Proving the ground-state spin of a triangle of two-orbital ions with five electrons as the crystal field varies

The cluster has six orbitals and five electrons, with model parameters in eV:
- ions A, B and C: orbitals a and b at ε = 0; U = 1.5, J = 0.3
Each atom has Σ εᵢnᵢ + U Σ nᵢ↑nᵢ↓, plus Kanamori's (U − 5J/2)nᵢnⱼ − 2J Sᵢ·Sⱼ + J(c†ᵢ↑c†ᵢ↓cⱼ↓cⱼ↑ + h.c.) for each pair of its orbitals. The hopping −t Σσ (c†ᵢσ cⱼσ + h.c.) has t = 0.6 for A(a)–B(a), B(a)–C(a) and A(a)–C(a).

Let H(λ) be this Hamiltonian with λ eV added to the levels of A(b), B(b) and C(b). E(S) is the finite model's lowest energy with five electrons and total spin S. Which spin is lowest at each point of 0 ≤ λ ≤ 2?

Lower bounds are rounded down (after a tiny safety margin that can shift even round values), intervals where the spin is proved are rounded inwards, and those that contain a crossing outwards. Percentages come from the printed intervals.

Values on a grid prove nothing in between, but each E is a minimum of functions linear in λ, and so is concave. It therefore lies above the chord through any two lower bounds, between their points, and below the straight line ⟨H(λ)⟩ of any one trial state, whose slope is that state's occupation of the raised orbitals. The lower bounds below come from verified Cholesky factorizations (the numbers of multiplets are 210 for S = 1/2 and 84 for S = 3/2; 0.2 s in all), and the lines from the lowest state at each point, rounded upwards.

λ | E(1/2) ≥ | line above E(1/2) | E(3/2) ≥ | line above E(3/2) | other spins ≥
0 | −0.5955 | −0.5954 + 3.0001λ | −0.5684 | −0.5683 + 3.0001λ | 0.5999
0.5 | 0.9045 | −0.5954 + 3.0001λ | 0.9316 | −0.5683 + 3.0001λ | 2.0999
0.8 | 1.7814 | 0.177 + 2.0057λ | 1.8280 | 0.2221 + 2.0076λ | 2.7999
0.88 | 1.9418 | 0.1775 + 2.0051λ | 1.9688 | 1.069 + 1.0226λ | 2.9599
1 | 2.1824 | 0.1782 + 2.0043λ | 2.0912 | 1.0725 + 1.0189λ | 3.1999
1.2 | 2.3192 | 2.2189 + 0.0837λ | 2.2945 | 1.0774 + 1.0144λ | 3.5999
2 | 2.3549 | 2.3068 + 0.0241λ | 3.1022 | 1.0896 + 1.0064λ | 5.1999

The lines above E(1/2) from λ = 0.5 and 0.8 meet at λ ≈ 0.77675, at a height of 1.7349. The nearest rival chord, under E(3/2), is at 1.7585 there and clears both ends too, so S = 1/2 on that whole interval. Between λ = 2 and 1.2, the chord under E(3/2) minus the line 2.3068 + 0.0241λ above E(1/2) goes from 0.7472 to −0.04122, which gives S = 1/2 from 2 down to 1.242. Between λ = 1.2 and 2, the chord under E(1/2) minus the line 1.0774 + 1.0144λ above E(3/2) goes from 0.02452 to −0.7513, which gives S = 3/2 from 1.2 up to 1.2252. The points were chosen one at a time, each near the middle of a long stretch that was still open. Using every interval's chords and the lines from its two ends, they decide this much:

point added | proved | share of the range left open
0 and 2 | S = 1/2 on (0, 0.02) and (1.59, 2) | 79%
1 | S = 1/2 on (0, 0.07) and (1.25, 2); S = 3/2 on (0.95, 1.1) | 52%
0.5 | S = 1/2 on (0, 0.53) and (1.25, 2); S = 3/2 on (0.95, 1.1) | 29%
0.8 | S = 1/2 on (0, 0.86) and (1.25, 2); S = 3/2 on (0.91, 1.1) | 10%
1.2 | S = 1/2 on (0, 0.867) and (1.227, 2); S = 3/2 on (0.908, 1.225) | 2.2%
0.88 | S = 1/2 on (0, 0.9072) and (1.2269, 2); S = 3/2 on (0.9076, 1.2252) | 0.11%

The doublet and the quartet cross somewhere in 0.9072 ≤ λ ≤ 0.9076. At λ = 0.88 their lines' slopes are 2.0051 and 1.0226, so raising λ favours the quartet. The quartet and the doublet cross somewhere in 1.2252 ≤ λ ≤ 1.2269. At λ = 1.2 their lines' slopes are 1.0144 and 0.0837, so raising λ favours the doublet.